Choosing moments to bound the energy of a ring of 7 sites with bonds to first and second neighbours in the Hubbard model

The seven sites have one orbital each, and the 14 bonds are 1–2–…–7, 1–3, 1–6, 1–7, 2–4, 2–7, 3–5, 4–6 and 5–7. The Hamiltonian is H = −t Σ hᵢⱼ + U Σ nᵢ↑nᵢ↓, where hᵢⱼ = Σσ (c†ᵢσ cⱼσ + h.c.) hops along a bond. Here t = 1 and U = 3, so energies are in units of t.

E₀ is the lowest energy of this finite lattice model with five electrons. Which of 10 families of constraints raise a lower bound on it most?

Bounds are rounded outwards (lower ones down, upper ones up), and in the table of candidates, shares between 1.5% and 2% are rounded down. Unless stated otherwise, gaps and percentages come from the printed numbers.

The one-electron levels are −4, −0.802 (twice), 0.555 (twice) and 2.247 (twice), so five free electrons leave an open shell, with three in the two orbitals at −0.802, at a total of −10.41. With the interaction, the best determinant found gives E₀ ≤ −7.98182, and a Lanczos vector of spin 1/2 over 735 determinants gives E₀ ≤ −8.52846. Their difference, 0.54664, serves as the correlation energy.

A ground state chosen with total Sᶻ = ½ makes the matrix ⟨A†B⟩ positive semidefinite for A, B in any list of operators, and has ⟨A†(Σnᵢ − 5)⟩ = ⟨A†(Sᶻ − ½)⟩ = 0, so the least ⟨H⟩ under these conditions is a lower bound. The first list has 1, cᵢσ, nᵢ, nᵢ↑nᵢ↓, cᵢ↑cᵢ↓, the spins Sᵢ and their adjoints. Operators that lead to an impossible sector are set to annihilate the state. Averaging over the 14 permutations of the sites that preserve H leaves 33 unknown moments, and the bound is −10.40582, which up to rounding is no better than dropping the interaction. No state has the optimal moments found. They make site 1 empty, single and double with probabilities p₀ = 0.286, p₁ = 0.714 and p₂ = 0.000, for which Cauchy–Schwarz limits √(⟨h₁₂⟩² + ⟨h₁₃⟩² + ⟨h₁₆⟩² + ⟨h₁₇⟩²) to √(8p₁)(√p₀ + √p₂) = 1.28, yet they have √(1.106² + 0.381² + 0.381² + 1.106²) = 1.65.

At site 1 the equations of motion are
  [c₁↑, H] = −c₂↑ − c₃↑ − c₆↑ − c₇↑ + 3n₁↓c₁↑,
  [n₁↓c₁↑, H] = 3n₁↓c₁↑ − (n₁↓c₂↑ − S⁻₁c₂↓ + c†₂↓c₁↑c₁↓) − (n₁↓c₃↑ − S⁻₁c₃↓ + c†₃↓c₁↑c₁↓) − (n₁↓c₆↑ − S⁻₁c₆↓ + c†₆↓c₁↑c₁↓) − (n₁↓c₇↑ − S⁻₁c₇↓ + c†₇↓c₁↑c₁↓).
They suggest some of these 10 candidates, each taken together with adjoints, spin-rotated images and i ↔ j:
- Hubbard operators: nᵢ↓cᵢ↑ on the 7 sites
- bond hops: c†ᵢσ cⱼσ′ on the 14 bonds
- bond pairs: cᵢσ cⱼσ′ on the 14 bonds
- spin-dressed electrons: Sᶻᵢcⱼ↑ + S⁻ᵢcⱼ↓ on the 14 bonds
- pair-dressed holes: c†ⱼ↓cᵢ↑cᵢ↓ on the 14 bonds
- assisted hops: Σσ (nᵢ,−σ − ½)c†ᵢσ cⱼσ on the 14 bonds
- distant spin dressings: Sᶻᵢcₖ↑ + S⁻ᵢcₖ↓ on the 7 pairs i, k two bonds apart
- distant pairs: cᵢσ cₖσ′ on the 7 pairs i, k two bonds apart
- three-site density matrices: ρ ⪰ 0 on the 28 connected triples
- stationarity conditions: ⟨[H, A†B]⟩ = 0, true of any eigenstate, for A and B of the form cᵢ↑ or nᵢ↓cᵢ↑

Each round tries every candidate left. The table gives the share of the remaining gap that it closes, and the best is kept. A row ends when its family is kept. We stop after six rounds. Figures for sets whose bounds aren't printed use unrounded values.

candidate | round 1 | round 2 | round 3 | round 4 | round 5 | round 6
Hubbard operators | 63%
bond hops | 51% | 14% | 16% | 8% | 7% | 13%
bond pairs | 29% | 0% | 0% | 3% | 4% | 3%
spin-dressed electrons | 0% | 63%
pair-dressed holes | 44% | 21% | 21% | 17%
assisted hops | 44% | 0.1% | 2% | 1.9% | 1% | 1%
distant spin dressings | 0% | 57% | 24% | 15% | 17%
distant pairs | 0% | 0% | 1% | 0% | 0% | 0%
three-site density matrices | 52% | 42% | 29%
stationarity conditions | 0% | 0% | 0% | 4% | 1.5% | 1%

round | added | moments | largest block | seconds for the kept set | E₀ ≥ | gap/correlation energy
1 | Hubbard operators | 45 | 11 | 0.03 | −9.22695 | 128%
2 | spin-dressed electrons | 147 | 22 | 0.2 | −8.79038 | 48%
3 | three-site density matrices | 442 | 22 | 0.7 | −8.71437 | 34%
4 | pair-dressed holes | 534 | 36 | 1.1 | −8.68210 | 28%
5 | distant spin dressings | 607 | 43 | 1.7 | −8.65635 | 23%
6 | bond hops | 659 | 43 | 1.7 | −8.64011 | 20%

The spin-dressed electrons work together with the Hubbard operators: they raise the bound by under 0.001 in round 1, but by 0.43657 in round 2. Once the spin-dressed electrons are in, the gain from distant spin dressings falls from 0.399 to 0.063. Leaving one family out of the final set multiplies its gap by 2.1 (Hubbard operators), 1.85 (spin-dressed electrons), 1.27 (three-site density matrices), 1.28 (pair-dressed holes), 1.27 (distant spin dressings) and 1.15 (bond hops).

Here are some uncertified moments of the optima found, beside the symmetry-averaged trial state's. Spin correlations are left out where the energy needn't fix them yet.

moment | round 1 | round 2 | round 6 | trial state
⟨n₁↑n₁↓⟩ | 0.035 | 0.052 | 0.056 | 0.062
⟨h₁₂⟩ | 0.981 | 1.008 | 0.989 | 1.004
⟨h₁₃⟩ | 0.444 | 0.405 | 0.412 | 0.401
⟨S₁·S₂⟩ | – | −0.169 | −0.151 | −0.151
⟨S₁·S₃⟩ | – | −0.055 | −0.048 | −0.033

With the multipliers checked in interval arithmetic, the families kept give −8.64011 ≤ E₀ ≤ −8.52846. For other values of U, here is the bracket with the first list and Hubbard operators, and the share of it that one more family closes.

U | −8 | −2 | 1 | 2 | 4 | 8 | 16
E₀ ≤ | −21.503 | −12.458 | −9.633 | −9.017 | −8.135 | −7.142 | −6.294
E₀ ≥ | −23.238 | −13.017 | −9.832 | −9.500 | −9.001 | −8.382 | −7.770
bond hops | 0% | 6% | 29% | 21% | 10% | 6% | 2%
bond pairs | 0% | 0% | 0% | 0% | 0% | 0% | 0%
spin-dressed electrons | 10% | 16% | 59% | 62% | 62% | 60% | 58%
pair-dressed holes | 17% | 28% | 43% | 29% | 17% | 11% | 6%
assisted hops | 1% | 0% | 0% | 0.1% | 0% | 0% | 0%
distant spin dressings | 16% | 32% | 62% | 59% | 56% | 55% | 48%
distant pairs | 0% | 0% | 0% | 0% | 0% | 0% | 0%
three-site density matrices | 45% | 41% | 35% | 40% | 42% | 43% | 42%
stationarity conditions | 0% | 0% | 0% | 0% | 0% | 0% | 0%